Onsager's bound for 30 fermions with three internal states around a charge 30

In atomic units and in the continuum, 30 fermions of unit mass, each with three internal states, around a fixed charge 30 have H = Σ (pᵢ²/2 − 30/rᵢ) + Σ 1/rᵢⱼ, with 435 pairs. Bound the lowest energy E.

Final and intermediate bounds are rounded outwards (lower ones down, upper ones up), with their coefficients rounded in the safe direction. Gaps and percentages come from the printed numbers.

1. Bare shells. The repulsion is positive and can be dropped. The levels −450/n², with 3n² places each, fill as 3, 12, 15, so E ≥ −450·(3 + 12/4 + 15/9) = −3450.

2. Screened shells. Let v = δ/(e^(δr) − 1). Lowering the centrifugal 1/r² to v² + δv makes −30v solvable (Eckart), with levels −(30/n − nδ/2)²/2 for all ℓ < n. Once n²δ ≥ 60 a level counts as 0, which is higher. Their filled sum is at least
S = −(3/2)(30 − δ/2)² − 6(15 − δ)² − (15/2)(10 − 3δ/2)² = −3450 + 450δ − 93δ²/4.
A cloud with potential Q(1/r − v) turns p²/2 − 30/r into Q/30 of the screened operator plus 1 − Q/30 of the bare one, and each is filled separately.

3. One kernel for everything. The kernel w = 1/r − v has a positive Fourier transform (Mathieu's inequality), and w(0) = δ/2. So the w-energy of 30 unit charges and a central −Q, self-energies included, isn't negative: Σ 1/rᵢⱼ ≥ QΣ w(rᵢ) − (30 + Q²)δ/4. Here and below, the rows show the best Q from a scan of integers, and a few others.
Q = 15: E ≥ (1/2)S − (1/2)·3450 − (30/4 + 225/4)δ ≥ −3450 + 161.2δ − 11.63δ², at least −2892 for δ = 6.9.
Q = 20: E ≥ (2/3)S − (1/3)·3450 − (30/4 + 400/4)δ ≥ −3450 + 192.5δ − 15.5δ², at least −2853 for δ = 6.2.
Q = 30: E ≥ S − (30/4 + 900/4)δ ≥ −3450 + 217.5δ − 23.25δ², at least −2942 for δ = 4.7.

4. Onsager's inequality. The kernel (1 − e^(−μr))/r < 1/r is positive definite, and completing its square about a potential u(r)/r with u(0) = 0 gives Σ 1/rᵢⱼ ≥ Σ u(rᵢ)/rᵢ − ½∫(u′² + u″²/μ²)dr − 15μ. For u = Q(1 − rv) the integral term is Q²(δ + δ³/(5μ²))(15 − π²)/36, and (15 − π²)/36 < 1/7. The best μ/δ is near (2Q²/525)^(1/3).
Q = 15, μ = 0.95δ: E ≥ (1/2)S − (1/2)·3450 − (225/7 + 225/(35·0.95²) + 30·0.95/2)δ ≥ −3450 + 171.4δ − 11.63δ², at least −2819 for δ = 7.4.
Q = 22, μ = 1.2δ: E ≥ (11/15)S − (4/15)·3450 − (484/7 + 484/(35·1.2²) + 30·1.2/2)δ ≥ −3450 + 233.2δ − 17.05δ², at least −2653 for δ = 6.8.
Q = 30, μ = 1.5δ: E ≥ S − (900/7 + 900/(35·1.5²) + 30·1.5/2)δ ≥ −3450 + 287.5δ − 23.25δ², at least −2562 for δ = 6.2.

5. A trial state. For this bound, take the filling 1s³ 2p⁹ 2s³ 3d¹⁵, which needn't be the atom's own. Average over determinants and drop exchange. By Newton's theorem each pair repels by at most ⟨1/r⟩ of its later member, so each subshell sees a point charge Z* and can be hydrogenic. Within a nodeless one there is a further factor 1 − C(4n, 2n)/16ⁿ, at most 5/8 for 1s, 0.73 for 2p and 0.78 for 3d. Some combination of hydrogenic 1s and 2s is orthogonal to the 1s already chosen, and serves as 2s with energy at most −Z*²/8.
1s³: Z* = 30 − 5/8 = 29.375, energy −3·29.375²/2 ≤ −1294
2p⁹: Z* = 30 − 3 − 4·0.73 = 24.08, energy −9·24.08²/8 ≤ −652
2s³: Z* = 30 − 12 − 1 = 17, energy −3·17²/8 ≤ −108
3d¹⁵: Z* = 30 − 15 − 7·0.78 = 9.54, energy −15·9.54²/18 ≤ −75
The sum gives E ≤ −2129.

Result: −2562 ≤ E ≤ −2129. Relative to the trial state's total binding, 2129, the gaps are 62.0% (no repulsion), 34.0% (Onsager, one kernel) and 20.3% (Onsager). Screening with Q = 30 closes 67.2% of the first gap.

Uncertified slack: at Q = 30 and δ = 6.2 the true one-particle levels are 1s³ −361.8, 2s³ −38.7, 2p⁹ −35.7, 3s³ −0.25, with 12 left near zero. They sum to about −1524, against S ≈ −1554, so step 2 loses 30. A numerical mean field with exchange gives −2245, which is 116 below the trial bound. That leaves 287 of the gap 433 to Onsager's step and that estimate's own error.

Second case. 30 fermions of unit mass, each with three internal states, around a fixed charge 36 have H = Σ (pᵢ²/2 − 36/rᵢ) + Σ 1/rᵢⱼ, with 435 pairs.

1. Bare shells. The levels −648/n², with 3n² places each, fill as 3, 12, 15, so E ≥ −648·(3 + 12/4 + 15/9) = −4968.

2. Screened shells. Their filled sum is at least
S = −(3/2)(36 − δ/2)² − 6(18 − δ)² − (15/2)(12 − 3δ/2)² = −4968 + 540δ − 93δ²/4.

3. Onsager's inequality. The kernel (1 − e^(−μr))/r < 1/r is positive definite, and completing its square about a potential u(r)/r with u(0) = 0 gives Σ 1/rᵢⱼ ≥ Σ u(rᵢ)/rᵢ − ½∫(u′² + u″²/μ²)dr − 15μ. The best μ/δ is near (2Q²/525)^(1/3).
Q = 15, μ = 0.95δ: E ≥ (5/12)S − (7/12)·4968 − (225/7 + 225/(35·0.95²) + 30·0.95/2)δ ≥ −4968 + 171.4δ − 9.688δ², at least −4210 for δ = 8.8.
Q = 22, μ = 1.2δ: E ≥ (11/18)S − (7/18)·4968 − (484/7 + 484/(35·1.2²) + 30·1.2/2)δ ≥ −4968 + 233.2δ − 14.21δ², at least −4012 for δ = 8.2.
Q = 30, μ = 1.5δ: E ≥ (5/6)S − (1/6)·4968 − (900/7 + 900/(35·1.5²) + 30·1.5/2)δ ≥ −4968 + 287.5δ − 19.38δ², at least −3902 for δ = 7.4.
Q = 34, μ = 1.6δ: E ≥ (17/18)S − (1/18)·4968 − (1156/7 + 1156/(35·1.6²) + 30·1.6/2)δ ≥ −4968 + 307.9δ − 21.96δ², at least −3889 for δ = 7.

4. A trial state.
1s³: Z* = 36 − 5/8 = 35.375, energy −3·35.375²/2 ≤ −1877
2p⁹: Z* = 36 − 3 − 4·0.73 = 30.08, energy −9·30.08²/8 ≤ −1017
2s³: Z* = 36 − 12 − 1 = 23, energy −3·23²/8 ≤ −198
3d¹⁵: Z* = 36 − 15 − 7·0.78 = 15.54, energy −15·15.54²/18 ≤ −201
The sum gives E ≤ −3293.

Result: −3889 ≤ E ≤ −3293. Relative to the trial state's total binding, 3293, the gaps are 50.9% (no repulsion) and 18.1% (Onsager). Screening with Q = 34 closes 64.4% of the first gap.

Uncertified slack: at Q = 34 and δ = 7 the true one-particle levels are 1s³ −534.8, 2s³ −66.1, 2p⁹ −62.5, 3s³ −4.3, 3p⁹ −2.3, 4s³ −0.57. They sum to about −2401, against (17/18)S − (1/18)·4968 ≈ −2474, so step 2 loses 73. A numerical mean field with exchange gives −3457, which is 164 below the trial bound. That leaves 359 of the gap 596 to Onsager's step and that estimate's own error.